The transverse-field Ising model on an 8-site fragment of the triangular lattice, at Γ = 4

With Pauli matrices on 8 sites, H = C − Γ Σ Xᵢ and C = Σ J ZᵢZⱼ over 13 bonds:
J = −1 on 1–2, 1–3, 1–4, 2–4, 2–5, 3–4, 3–6, 4–5, 4–6, 4–7, 5–7, 6–7, 7–8
Bound the lowest energy E₀.

Bounds are rounded outwards (lower ones down, upper ones up), and the values g(b) are rounded down before they are summed. Errors come from the printed bounds.

C is least, −13, in 2 configurations, such as all up. So −13 − 8×4 = −45 ≤ E₀ ≤ −32, the energy with every X = 1. Give each site half of its bonds' energy, of size at most ½Σ|J|. Xᵢ anticommutes with that, so E₀ ≥ −√(4² + 0.5²) − 5×√(4² + 1.5²) − √(4² + 2²) − √(4² + 3²) ≥ −34.864.

No off-diagonal element is positive, so E₀ ≥ min Hψ/ψ over configurations, for any ψ > 0 (Barta). Take ψ = r^(C/2) with r = 0.875. If flipping site i raises C by 2bᵢ, then Hψ/ψ = Σ g(bᵢ) with g(b) = −b/2 − 4×0.875ᵇ, which is at least −4.796 at b = 6, −4.345 at 4, −4.18 at 3, −4.063 at 2, −4 at 1, −4 at 0, −4.072 at −1, −4.225 at −2, −4.471 at −3, −4.824 at −4, −5.913 at −6. The worst configuration at each value of C:
C | configurations | down spins of the worst | Hψ/ψ
−13 | 2 | {} | g(6) + g(4) + 5g(3) + g(1) ≥ −34.041
−11 | 2 | {1…7} | g(6) + 5g(3) + g(2) + g(−1) ≥ −33.831
−7 | 12 | {1} | 2g(4) + 2g(3) + 3g(1) + g(−3) ≥ −33.521
−5 | 24 | {7} | g(4) + 3g(3) + 2g(1) + g(−1) + g(−4) ≥ −33.781
−3 | 24 | {5,7} | 2g(3) + g(2) + 2g(1) + 2g(−1) + g(−2) ≥ −32.792
−1 | 44 | {4} | g(2) + 6g(1) + g(−6) ≥ −33.976
1 | 68 | {1,2,3,5,6,7} | 5g(1) + g(0) + g(−1) + g(−6) ≥ −33.985
3 | 54 | {4,7} | 3g(1) + 3g(−1) + g(−2) + g(−4) ≥ −33.265
5 | 22 | {1,5,6} | g(1) + 2g(0) + 2g(−1) + 3g(−3) ≥ −33.557
7 | 4 | {2,3,7} | g(0) + 4g(−1) + 2g(−3) + g(−4) ≥ −34.054
So Barta's bound is E₀ ≥ −34.054.

The eigenvector certifies −33.01644 ≤ E₀ ≤ −33.01643. It has mean X ≈ 0.96, and weight ≈ 0.048 on the 2 minima of C. Optimized Barta and Rayleigh bounds, with sizes counted after symmetry, and errors from that upper end relative to the 1.01643 that it gains below −32:
  log ψ ∝ C (1 parameter): −34.045 (101%) and −32.999 (1.7%)
  a weight per bond (8 parameters): −33.985 (95.3%) and −33.000 (1.6%)
  + ZᵢZⱼ at distance 2 (16 parameters): −33.163 (14%) and −33.01600 (0.042%)
  + all ZᵢZⱼ (18 parameters): −33.138 (12%) and −33.01608 (0.034%)
  + any function of each bᵢ (27 parameters): −33.030 (1.3%) and −33.01643 (<0.01%)
Minimizing ⟨H⟩ subject only to ⟨O†O⟩ ≥ 0 needs no enumeration. It gives −33.058 (4.1%; 60 moments) with O spanned by 1 and single Paulis, −33.058 (4.1%; 122 moments) with bond ZZ too and −33.01659 (0.016%; 650 moments, 0.4 s) with all bond strings.

The two simple lower bounds at other fields, each retuned:
Γ | anticommutation ≥ | r | Barta ≥ | E₀ ≤
0.25 | −13.19 | 0.53 | −13.35 | −13.09
1 | −15.54 | 0.681 | −15.58 | −14.47
3 | −27.67 | 0.838 | −26.86 | −25.50
10 | −81.22 | 0.9496 | −80.78 | −80.35